Three-spin clusters in a Heisenberg magnet on a tree of eight sites

Site i has spin sᵢ and spin vector Sᵢ (ħ = 1). Enclose the lowest eigenvalue E₀ of
  (a) H = S₁·S₂ + 2S₂·S₃ + 3S₃·S₄ + 3S₃·S₅ + S₅·S₆ + S₅·S₇ + 3S₇·S₈, with all spins 1/2
  (b) H = 2S₁·S₂ + S₂·S₃ + 3S₃·S₄ + 3S₃·S₅ + 3S₅·S₆ + S₅·S₇ + 2S₇·S₈, with all spins 1/2
  (c) H = 2S₁·S₂ + 4S₂·S₃ + 3S₃·S₄ + 3S₃·S₅ + 3S₅·S₆ + 4S₅·S₇ + 2S₇·S₈, with all spins 1/2

Bounds are rounded outwards (lower ones down, upper ones up). Percentages come from the rounded numbers as printed.

(a) Giving each term its own lowest eigenvalue, E₀ ≥ −21/2. On the doublets of three spins ½, the swaps 2Sᵢ·Sⱼ + ½ act as reflections in mirrors 60° apart. So a cluster with couplings u, v, w has the levels −(u + v + w)/4 ± R/2, with R² = u² + v² + w² − uv − uw − vw, and a quartet at (u + v + w)/4. Split H into these parts:
  S₁·S₂ + S₂·S₃ has R² = 1 + 1 − 1 = 1, minimum −1
  S₂·S₃ + S₃·S₄ has R² = 1, minimum −1
  2S₃·S₄ + 2S₃·S₅ has R² = 4 + 4 − 4 = 4, minimum −2
  S₃·S₅ + S₅·S₆ has R² = 1, minimum −1
  S₅·S₇ + 3S₇·S₈ has R² = 1 + 9 − 3 = 7, minimum −1 − √7/2
The shared terms add up: 1 + 1 = 2 for S₂·S₃; 1 + 2 = 3 for S₃·S₄; 2 + 1 = 3 for S₃·S₅. So E₀ ≥ −6 − √7/2 ≥ −7.3229.

For an upper bound, take 3a + 2b − c, where a = (1,2)(3,4)(5,6)(7,8), b = (1,2)(3,5)(4,6)(7,8), c = (1,4)(2,3)(5,6)(7,8) are products of singlets (↑↓ − ↓↑)/√2. Between two of them, Sᵢ·Sⱼ is −3/4 or 3/4 times the overlap if their bonds link i to j in an odd or even number of steps, and otherwise 0. So
  ⟨a|H|a⟩ = (3/4)(−1 − 3 − 1 − 3) = −6
  ⟨a|b⟩ = 1/2, ⟨a|H|b⟩ = (3/8)(−1 − 3 − 3 − 1 − 3) = −33/8
  ⟨a|c⟩ = −1/2, ⟨a|H|c⟩ = (−3/8)(−1 − 2 − 3 − 1 − 3) = 15/4
  ⟨b|H|b⟩ = (3/4)(−1 − 3 − 3) = −21/4
  ⟨b|c⟩ = −1/4, ⟨b|H|c⟩ = (−3/16)(−1 − 2 − 3 − 3 − 1 − 3) = 39/16
  ⟨c|H|c⟩ = (3/4)(−2 − 1 − 3) = −9/2
and ⟨H⟩ = [9·(−6) + 12·(−33/8) − 6·(15/4) + 4·(−21/4) − 4·(39/16) − 9/2]/[9 + 12·(1/2) − 6·(−1/2) + 4 − 4·(−1/4) + 1] = −215/32 ≤ −6.7187.

Hence −7.3229 ≤ E₀ ≤ −6.7187, a gap of 9.0% of the trial energy's depth below the spectrum's mean (at 0). Numerically (uncertified) E₀ ≈ −6.8134, so the lower bound has 84% of the slack.

(b) Term by term, E₀ ≥ −45/4. Split H into these parts:
  2S₁·S₂ + S₂·S₃ has R² = 4 + 1 − 2 = 3, minimum −3/4 − √3/2
  3S₃·S₄ + (3/2)S₃·S₅ has R² = 9 + 9/4 − 9/2 = 27/4, minimum −9/8 − 3√3/4
  (3/2)S₃·S₅ + 3S₅·S₆ has R² = 9/4 + 9 − 9/2 = 27/4, minimum −9/8 − 3√3/4
  S₅·S₇ + 2S₇·S₈ has R² = 1 + 4 − 2 = 3, minimum −3/4 − √3/2
Here 3/2 + 3/2 = 3 for S₃·S₅. So E₀ ≥ −15/4 − 5√3/2 ≥ −8.0802.

For an upper bound, take 3a + b, where a = (1,2)(3,4)(5,6)(7,8), b = (1,2)(3,5)(4,6)(7,8). So
  ⟨a|H|a⟩ = (3/4)(−2 − 3 − 3 − 2) = −15/2
  ⟨a|b⟩ = 1/2, ⟨a|H|b⟩ = (3/8)(−2 − 3 − 3 − 3 − 2) = −39/8
  ⟨b|H|b⟩ = (3/4)(−2 − 3 − 2) = −21/4
and ⟨H⟩ = [9·(−15/2) + 6·(−39/8) − 21/4]/[9 + 6·(1/2) + 1] = −102/13 ≤ −7.8461.

Hence −8.0802 ≤ E₀ ≤ −7.8461, a gap of 3.0% of the trial energy's depth below the spectrum's mean (at 0). Numerically E₀ ≈ −7.9261, so the lower bound has 66% of the slack.

(c) Term by term, E₀ ≥ −63/4. Split H into these parts:
  2S₁·S₂ + 2S₂·S₃ has R² = 4 + 4 − 4 = 4, minimum −2
  2S₂·S₃ + 2S₃·S₄ has R² = 4, minimum −2
  S₃·S₄ + S₃·S₅ has R² = 1, minimum −1
  (3/2)S₃·S₅ + (3/2)S₅·S₆ has R² = 9/4 + 9/4 − 9/4 = 9/4, minimum −3/2
  (1/2)S₃·S₅ + (1/2)S₅·S₇ has R² = 1/4 + 1/4 − 1/4 = 1/4, minimum −1/2
  (3/2)S₅·S₆ + (3/2)S₅·S₇ has R² = 9/4, minimum −3/2
  2S₅·S₇ + 2S₇·S₈ has R² = 4, minimum −2
Here 2 + 2 = 4 for S₂·S₃; 2 + 1 = 3 for S₃·S₄; 1 + 3/2 + 1/2 = 3 for S₃·S₅; 3/2 + 3/2 = 3 for S₅·S₆; 1/2 + 3/2 + 2 = 4 for S₅·S₇. So E₀ ≥ −21/2 = −10.5.

For an upper bound, take 2a + 2b − 2c + d, where a = (1,2)(3,4)(5,6)(7,8), b = (1,2)(3,4)(5,7)(6,8), c = (1,4)(2,3)(5,6)(7,8), d = (1,2)(3,5)(4,6)(7,8). So
  ⟨a|H|a⟩ = (3/4)(−2 − 3 − 3 − 2) = −15/2
  ⟨a|b⟩ = 1/2, ⟨a|H|b⟩ = (3/8)(−2 − 3 − 3 − 4 − 2) = −21/4
  ⟨a|c⟩ = −1/2, ⟨a|H|c⟩ = (−3/8)(−2 − 4 − 3 − 3 − 2) = 21/4
  ⟨a|d⟩ = 1/2, ⟨a|H|d⟩ = (3/8)(−2 − 3 − 3 − 3 − 2) = −39/8
  ⟨b|H|b⟩ = (3/4)(−2 − 3 − 4) = −27/4
  ⟨b|c⟩ = −1/4, ⟨b|H|c⟩ = (−3/16)(−2 − 4 − 3 − 3 − 4 − 2) = 27/8
  ⟨b|d⟩ = 1/4, ⟨b|H|d⟩ = (3/16)(−2 − 3 − 3 − 3 − 4 − 2) = −51/16
  ⟨c|H|c⟩ = (3/4)(−4 − 3 − 2) = −27/4
  ⟨c|d⟩ = −1/4, ⟨c|H|d⟩ = (−3/16)(−2 − 4 − 3 − 3 − 3 − 2) = 51/16
  ⟨d|H|d⟩ = (3/4)(−2 − 3 − 2) = −21/4
and ⟨H⟩ = [4·(−15/2) + 8·(−21/4) − 8·(21/4) + 4·(−39/8) + 4·(−27/4) − 8·(27/8) + 4·(−51/16) + 4·(−27/4) − 4·(51/16) − 21/4]/[4 + 8·(1/2) − 8·(−1/2) + 4·(1/2) + 4 − 8·(−1/4) + 4·(1/4) + 4 − 4·(−1/4) + 1] = −109/12 ≤ −9.0833.

Hence −10.5 ≤ E₀ ≤ −9.0833, a gap of 16% of the trial energy's depth below the spectrum's mean (at 0). Numerically E₀ ≈ −9.3432, so the lower bound has 82% of the slack.